Choosing N-representability conditions beyond P, Q and G: 6 electrons in 7 orbitals of the singlet [C]=BC with its C1–B–C3 angle at 165°

The singlet C₂H₃B (SMILES [C]=BC, with its heavy atoms numbered from the left), with its C1–B–C3 angle set to 165°. Its heavy atoms lie in the xy plane. Bond lengths in Å: C1–B 1.33; B–C3 1.57. We keep 6 electrons in 7 localized RHF/cc-pVDZ orbitals, and freeze the other 14. Filled in the mean field: 1 = σ(B–C3), 2 = sp(C1), 3 = πz(C1–B). Empty: 4 = p(B), 5 = p(C1), 6 = πz*(C1–B), 7 = σ*(B–C3).

H = Σ h_pq E_pq + ½ Σ (pq|rs)(E_pq E_rs − δ_qr E_ps), where E_pq = a_p†a_q + b_p†b_q, and a and b annihilate up and down electrons. Our bounds are for this finite model, defined by these rounded integrals, with h_pq = h_qp, (pq|rs) = (qp|rs) = (rs|pq) and all others zero. Repulsion integrals under 6 were replaced by their mean field. All energies are in millihartree.
h11 = −2370, h22 = −2253, h33 = −2183, h44 = −1906, h55 = −2190, h66 = −1916, h77 = −1468, h12 = 11, h17 = −138, h24 = −24, h27 = −33, h36 = −111, h45 = −119, h47 = −15, h57 = 28
(11|11) = 655, (11|22) = 209, (11|33) = 303, (11|44) = 427, (11|55) = 234, (11|66) = 358, (11|77) = 597, (22|22) = 619, (22|33) = 407, (22|44) = 272, (22|55) = 554, (22|66) = 409, (22|77) = 217, (33|33) = 447, (33|44) = 365, (33|55) = 444, (33|66) = 436, (33|77) = 309, (44|44) = 500, (44|55) = 314, (44|66) = 393, (44|77) = 429, (55|55) = 641, (55|66) = 433, (55|77) = 243, (66|66) = 458, (66|77) = 361, (77|77) = 590
(13|13) = 11, (14|14) = 33, (16|16) = 23, (17|17) = 133, (23|23) = 31, (24|24) = 9, (25|25) = 77, (26|26) = 44, (34|34) = 12, (35|35) = 18, (36|36) = 116, (37|37) = 10, (46|46) = 16, (47|47) = 38, (56|56) = 16, (67|67) = 27
(11|12) = 9, (11|15) = 15, (11|17) = −31, (11|24) = −10, (11|27) = −14, (11|36) = −88, (11|45) = −12, (22|15) = −7, (22|17) = 33, (22|24) = 31, (22|27) = 29, (22|36) = 132, (22|45) = −17, (22|57) = 9, (33|17) = 57, (33|24) = 6, (33|27) = 12, (33|36) = 41, (33|47) = −6, (44|17) = 78, (44|24) = −15, (44|36) = −68, (44|45) = −6, (55|14) = −6, (55|15) = −10, (55|17) = 40, (55|24) = 22, (55|27) = 25, (55|36) = 126, (55|45) = −13, (55|47) = −9, (55|57) = 9, (66|17) = 65, (66|27) = 10, (66|36) = 18, (66|45) = −11, (66|57) = 6, (77|12) = 7, (77|15) = 12, (77|17) = −37, (77|24) = −10, (77|27) = −12, (77|36) = −84, (77|45) = −11
(12|17) = −6, (13|16) = −15, (13|37) = 10, (13|67) = −16, (14|24) = −8, (14|47) = 33, (15|36) = −6, (16|26) = −9, (16|37) = −14, (16|67) = 24, (17|27) = 6, (17|36) = −21, (23|26) = 33, (24|25) = −8, (24|36) = 16, (24|47) = −8, (26|67) = −6, (27|36) = 12, (34|46) = −12, (35|56) = 16, (37|67) = −16

How cheaply can we bound the energy E of the lowest singlet to within 3? The variational 2-RDM (two-electron reduced density matrix) lower bound, or bootstrap, is a semidefinite program. Its unknowns are the one- and two-body moments (expectation values), and it minimizes ⟨H⟩ under conditions that the true state meets. The moments that it finds, the minimizer, need not be those of any state. They can be taken real, and averaged over spin rotations and the changes of orbitals' signs that leave H unchanged. We start with the sum rules ⟨N⟩ = 6, ⟨E_pq N⟩ = 6⟨E_pq⟩ and ⟨S²⟩ = 0, and with ⟨O†O⟩ ≥ 0 for every O that removes two electrons (the P condition), adds two (Q) or moves one (G). At each step we try further conditions, going on to larger ones, up to a limit, if none gains much. We shortlist them by their results, and from that list keep the cheapest that meets the target, or else the cheapest that gains at least three quarters as much as the best.

For orbital 1, say, α1 = a1†a1, β1 = b1†b1, α1′ = 1 − α1, n1 = E11, m1 = 2 − n1, S1 is its spin, and z1 and s1 project on zero and single occupation. A configuration lists the number of electrons in each orbital. The upper bound comes from a truncated configuration-interaction (CI) trial state, here multireference CISD (up to two electrons moved from 2210100 or 2211000), at −8353.15. Its main configurations, with their weights rounded down, are 2210100 55.0%, 2211000 40.2%, 2200110 1.3%, 2201010 0.75%, 2011200 0.66%, 2020110 0.32%. We build several such states with the help of full CI, which is affordable here, and pick one with a small error. Full CI also guides the search, by showing how much is left to gain. Numbers are computed in floating point unless they are called proved. Proved bounds are rounded outwards. Unproved energies and gains can be off by 1 in their last digit, as we round them so that they add up. Working uses the printed numbers, an expectation value given without working uses the unrounded moments, and a 0 may be a small number rounded.

Step 1. P, Q and G give −8377.60, which leaves a gap of 24.45. We show a few of the moments, rounded, in units of 10⁻³. We mostly pick ones that differ a lot from the trial state's, or that a test below depends on.
moment | meaning | trial state | minimizer
s3 | πz(C1–B) singly occupied | 973 | 501
z2 | sp(C1) empty | 13 | 45
m1n6 | holes in σ(B–C3) times electrons in πz*(C1–B) | 2 | 43
m1n7 | holes in σ(B–C3) times electrons in σ*(B–C3) | 21 | 37
S2·S5 | spin correlation of sp(C1) and p(C1) | 1 | 21
S3·S5 | spin correlation of πz(C1–B) and p(C1) | −419 | −189
E63² | a pair from πz(C1–B) to πz*(C1–B) | 0 | −95
Against the trial state, the minimizer changes the terms of H that move no electrons by +32.7. Among the others, it saves most on moving a pair from πz(C1–B) to πz*(C1–B) (−11.0), then a pair from sp(C1) to p(C1) (−7.9), then an electron from p(B) to p(C1) (−5.6).

To find the numbered tests, we scan thousands of simple inequalities at the minimizer, and pick a few that it breaks, favouring short ones with a large estimated gain.

(1) The spin of p(C1) can couple to sp(C1) only while that holds one electron, and S2·S5 is −¾ in a singlet and ¼ in a triplet. So S2·S5 ≤ ¼ s2.
⟨¼ s2 − S2·S5⟩ = ¼(61) − 21 = −5.75, which is impossible. The trial state gives 0.7.

(2) X = β6 + α7 − α1′ takes integer values, so X(X − 1) ≥ 0.
⟨½X(X − 1)⟩ = ⟨α1′ − α1′β6 − α1′α7 + β6α7⟩ = 15 − 12 − 9 + 3 = −3, which is impossible. The trial state gives 1.

Erdahl's T1 condition is ⟨O†O + OO†⟩ ≥ 0 for any sum O of products of three annihilators. The three-body terms cancel. T2 is like T1, but for products of a creator followed by two annihilators. T2′ extends T2 by letting each of its two squares add its own single annihilators, on any of the same orbitals, to O. Braces limit O to some orbitals. Three sets in braces give the orbitals for each of O's three factors. Doublet or quartet limits O to that spin. We can ask that a few orbitals have a positive reduced density matrix, with only the electron numbers and spins that the other orbitals can complete. Its higher moments are new unknowns, shared with any other condition on those orbitals.
A condition's cost is its number of Lagrange multipliers: one for an equation or inequality, and r(r + 1)/2 for each spin block with r rows, which makes 3724 for P, Q and G. Its least eigenvalue is that of its matrix at the current minimizer, in the moments' units, with a row for each distinct product of operators. Its gain is the rise in the bound when we add it and solve again. A density matrix has a row for each allowed state. Higher moments are chosen to make the least eigenvalue as large as possible, even where kept conditions share them.
To search for good orbitals for a type of condition, we estimate the gains of many choices, solve with up to three of the most promising, and list the best. Other candidates may just take the orbitals of a numbered test. In all we solve with 22 conditions, and list 11.
condition | cost | least eigenvalue | gain
(1) alone | 1 | – | 0.09
density matrix of {2,5} | 15 | −2.9 | 0.10
T2′ on {3,6} | 81 | −4.8 | 0.19
density matrix of {3,4,6} | 105 | −1.2 | 2.16
density matrix of {1,6,7} | 105 | −0.31 | 0.59
T2′ on {6}†{3,6}{4,5} | 146 | −10 | 1.42
doublet T1 on {3,6}{5,7}{1,2,4,7} | 465 | −18 | 1.83
T2′ on {2,3,6} | 606 | −12 | 1.12
T1 on {2,3,4,5,6} | 875 | −20 | 4.68
density matrix of {3,4,5,6} | 902 | −0.81 | 11.34
T2 on {3,5,6}†{3,4,6}{3,5,6} | 1074 | −14 | 2.98
We keep the density matrix of {3,4,5,6}, and the gap falls to 13.11.

Step 2. The unit is now 10⁻⁴.
moment | meaning | trial state | minimizer
s3 | πz(C1–B) singly occupied | 9732 | 5883
z1 | σ(B–C3) empty | 55 | 112
m1n4 | holes in σ(B–C3) times electrons in p(B) | 67 | 301
S4·S5 | spin correlation of p(B) and p(C1) | −9 | −847
E63² | a pair from πz(C1–B) to πz*(C1–B) | 0 | −645

(3) This tests the amplitude for moving two electrons from πz(C1–B) to σ(B–C3) and p(B) with the T1 operators u = a1b4a7, v = a1b1a4 and w = a3b3a7, writing (u,v) for ⟨u†v + vu†⟩.
(u,u) = ⟨α1β4α7 + α1′β4′α7′⟩ = ⟨α1′ − α1′β4 − α1′α7 + β4α7⟩ = 125 − 82 − 93 + 33 = −17, which is already impossible
(v,v) = ⟨α1β1α4 + α1′β1′α4′⟩ = ⟨α4 + α1′β1′ − α1′α4 − β1′α4⟩ = 2061 + 112 − 69 − 82 = 2022
(w,w) = ⟨α3β3α7 + α3′β3′α7′⟩ = ⟨1 − α3 − β3 − α7 + α3β3 + α3α7 + β3α7⟩ = 10000 − 5294 − 5294 − 106 + 2353 + 37 + 30 = 1726
(u,v) = ⟨a7†b4†b1a4⟩ = −104
(u,w) = ⟨a1†b4†b3a3⟩ = −111
(v,w) = 0
For O = 16u + v + w, (O,O) = 256(−17) + 2022 + 1726 + 32(−104) + 32(−111) + 2(0) = −7484, which is impossible. The trial state gives 2635. Mixing in 7484/10119 ≈ 74% of the trial state would repair it, so alone it can close at most that much of the gap.

(4) The spin of p(B) can couple to σ(B–C3) only while that holds one electron. So S1·S4 ≤ ¼ s1.
⟨¼ s1 − S1·S4⟩ = ¼(26) − 20 = −13.5, which is impossible. The trial state gives 7.7.

Three-positivity is ⟨O†O⟩ ≥ 0 for every O with terms of degree one and three, with the three-body moments as new unknowns.
We solve with 16 conditions, and list 9.
condition | cost | least eigenvalue | gain
(3) alone | 1 | – | 0.27
(3) with any coefficients | 6 | −29 | 0.33
density matrix of {1,4} | 15 | −7.1 | 0.05
doublet T1 on {1,5}{1,5,7}{3,4,6} | 300 | −43 | 0.88
T2′ on {1,7}†{4,5}{1,4,5} | 321 | −41 | 0.24
T2′ on {1,4,5} | 606 | −37 | 0.20
T1 on {2,3,4,5,6} | 875 | −92 | 0.47
density matrix of {1,4,5,7} | 902 | −1.8 | 2.12
three-positivity on {1,4,7} | 1094 | −19 | 0.39
The last addition has cut the gain of T1 on {2,3,4,5,6} from 4.68 to 0.47. We keep the density matrix of {1,4,5,7}, and the gap falls to 10.99.

Step 3.
moment | meaning | trial state | minimizer
s3 | πz(C1–B) singly occupied | 9732 | 6023
m1n6 | holes in σ(B–C3) times electrons in πz*(C1–B) | 16 | 223
m1n7 | holes in σ(B–C3) times electrons in σ*(B–C3) | 213 | 328
S3·S5 | spin correlation of πz(C1–B) and p(C1) | −4191 | −2579
E63² | a pair from πz(C1–B) to πz*(C1–B) | 0 | −758

(5) This tests the amplitude for moving an electron from πz(C1–B) to πz*(C1–B) with the T1 operators u = a1b3a7, v = a1b6a7, w = a1b1a6 and x = b1a6a7.
(u,u) = ⟨α1β3α7 + α1′β3′α7′⟩ = ⟨α1′ − α1′β3 − α1′α7 + β3α7⟩ = 113 − 71 − 82 + 39 = −1, which is already impossible
(v,v) = ⟨α1β6α7 + α1′β6′α7′⟩ = ⟨α1′ − α1′β6 − α1′α7 + β6α7⟩ = 113 − 59 − 82 + 52 = 24
(w,w) = ⟨α1β1α6 + α1′β1′α6′⟩ = ⟨α6 + α1′β1′ − α1′α6 − β1′α6⟩ = 211 + 97 − 53 − 59 = 196
(x,x) = ⟨β1α6α7 + β1′α6′α7′⟩ = ⟨β1′ − β1′α6 − β1′α7 + α6α7⟩ = 113 − 59 − 82 + 50 = 22
(u,v) = ⟨−b6†b3α1′ + b6†b3α7⟩ = −(−13) + 14 = 27
(u,w) = ⟨a7†b3†b1a6⟩ = 42
(u,x) = ⟨−a6†b1†b3a1⟩ = −19
(v,w) = ⟨a7†b6†b1a6⟩ = −3
(v,x) = ⟨−a1†b6†b1a6⟩ = 6
(w,x) = ⟨−a7†a1β1′ + a7†a1α6⟩ = −(−4) + (−2) = 2
For O = 3u − 2v − w + x, (O,O) = 9(−1) + 4(24) + 196 + 22 − 12(27) − 6(42) + 6(−19) + 4(−3) − 4(6) − 2(2) = −425, which is impossible. The trial state gives 235.

We solve with 28 conditions, and list 12. From a long list like this one we also drop some at random, but never the best of all.
condition | cost | least eigenvalue | gain
T1 on {1}{1,7}{3,6} | 24 | −43 | 0.48
T2′ on {1,2,7}†{1}{3,6} | 274 | −41 | 0.26
doublet T1 on {1,5}{1,5,7}{3,4,6} | 300 | −47 | 0.58
density matrices of {1,2,6}, {1,2,7}, {1,3,6} and {2,4,5} | 420 | −4.7 | 1.27
density matrix of {1,3,6,7} | 902 | −1.2 | 1.50
three-positivity on {1,2,7} | 1094 | −43 | 0.51
doublet T1 on {1,2}{1,3,5,7}{2,3,4,5,6} | 1770 | −65 | 1.45
T1 on {1,2,3,5,6,7} | 2695 | −72 | 1.52
quartet T2 on {1,2,3,4,5}†{1,3,4,5,7}{2,3,4,5,7} | 2850 | −128 | 0.94
T2 on {1,2,3,5,6}†{1,2}{1,3,5,6,7} | 5595 | −53 | 0.87
all of T1 | 6958 | −128 | 3.17
T2′ on {1,2,3,4,5}†{1,2}{2,3,4,6,7} | 7030 | −45 | 0.92
We keep all of T1, and the gap falls to 7.82.

Step 4.
moment | meaning | trial state | minimizer
s3 | πz(C1–B) singly occupied | 9732 | 6918
S3·S5 | spin correlation of πz(C1–B) and p(C1) | −4191 | −2947
S4·S5 | spin correlation of p(B) and p(C1) | −9 | −584
E52² | a pair from sp(C1) to p(C1) | −1036 | −1677
E63² | a pair from πz(C1–B) to πz*(C1–B) | 0 | −535
Against the trial state, the minimizer changes the terms of H that move no electrons by +6.4. Among the others, it saves most on moving a pair from πz(C1–B) to πz*(C1–B) (−6.2), then a pair from sp(C1) to p(C1) (−4.9), then a pair from πz(C1–B) to p(C1) (−2.2).

We solve with 9 conditions, and list 6.
condition | cost | least eigenvalue | gain
T2′ on {1,2,7} | 606 | −3.7 | 0.01
density matrix of {2,3,5,6} | 902 | −0.62 | 1.23
T2′ on {4,5,6}†{2,4,5}{2,3,4,5} | 1711 | −23 | 0.29
T1 on {1,2,3,5,6,7} | 2695 | 0.99 | 0.00
T2′ on {2,3,4,5,6} | 10455 | −71 | 2.74
quartet T2 | 10878 | −66 | 1.92
We keep T2′ on {2,3,4,5,6}, and the gap falls to 5.08.

Step 5.
moment | meaning | trial state | minimizer
s3 | πz(C1–B) singly occupied | 9732 | 6644
S3·S5 | spin correlation of πz(C1–B) and p(C1) | −4191 | −2839
S4·S5 | spin correlation of p(B) and p(C1) | −9 | −616
E52² | a pair from sp(C1) to p(C1) | −1036 | −1498
E63² | a pair from πz(C1–B) to πz*(C1–B) | 0 | −543

We solve with 10 conditions, and list 7.
condition | cost | least eigenvalue | gain
density matrix of {1,2,4,7} | 902 | −0.50 | 0.55
T2′ on {1,2,3,4,6,7}†{1,2,7}{1,6,7} | 5322 | −17 | 0.14
three-positivity on {1,2,4,7} | 5732 | −26 | 0.42
quartet T2 | 10878 | −18 | 0.54
three-positivity on {1,2,3,6,7} | 21330 | −32 | 0.78
T2′ on {1,2,3,4,6,7} | 30201 | −46 | 1.59
T2 on {1,2,3,4,5,6,7}†{1,5,7}{1,2,3,4,5,6,7} | 32361 | −27 | 1.23
We keep T2′ on {1,2,3,4,6,7}, and the gap falls to 3.49.

Step 6.
moment | meaning | trial state | minimizer
s3 | πz(C1–B) singly occupied | 9732 | 6297
S3·S5 | spin correlation of πz(C1–B) and p(C1) | −4191 | −2691
S4·S5 | spin correlation of p(B) and p(C1) | −9 | −809
E53² | a pair from πz(C1–B) to p(C1) | 0 | −1602
E63² | a pair from πz(C1–B) to πz*(C1–B) | 0 | −513

condition | cost | least eigenvalue | gain
T2′ on {2,3,4,5,6,7}†{1,2,3,5,6}{1,2,3,5,6} | 15360 | −32 | 0.71
T2′ on {2,3,4,5,6,7} | 30201 | −30 | 0.73
T2 on {1,2,3,4,5,6,7}†{1,5,7}{1,2,3,4,5,6,7} | 32361 | −15 | 0.17
We keep T2′ on {2,3,4,5,6,7}†{1,2,3,5,6}{1,2,3,5,6}, and the gap falls to 2.78.

These six additions cost 64778, and meet the target. Leaving out each addition in turn would lose 0.10, 0.18, 0.09, 0.94, 0.57 and 0.71. So all of T1, the costliest that the target can spare, could now be dropped, which would save 6958 and leave a gap of 2.87. For comparison, P, Q and G would leave 14.91 with all of T1 at a cost of 6958, or 1.62 with all of T2′ at a cost of 74781.

For the conditions that we kept, the Lagrange multipliers write H as a constant plus terms with nonnegative expectation values (a sum-of-squares certificate, too long to print). Rounding them and the trial state, checking in exact arithmetic and rounding the result outwards proves −8355.94 ≤ E ≤ −8353.14.
Evaluating the certificate in the trial state shows where the remaining gap is, rounded so as to add up: 0.22 in P, 0.34 in Q, 0.22 in G, 0.18 in the density matrix of {3,4,5,6}, 0.14 in the density matrix of {1,4,5,7}, 0.11 in all of T1, 0.55 in T2′ on {2,3,4,5,6}, 0.50 in T2′ on {1,2,3,4,6,7} and 0.52 in T2′ on {2,3,4,5,6,7}†{1,2,3,5,6}{1,2,3,5,6}. Full CI gives −8354.11, so 0.96 of the gap is the trial state's own error.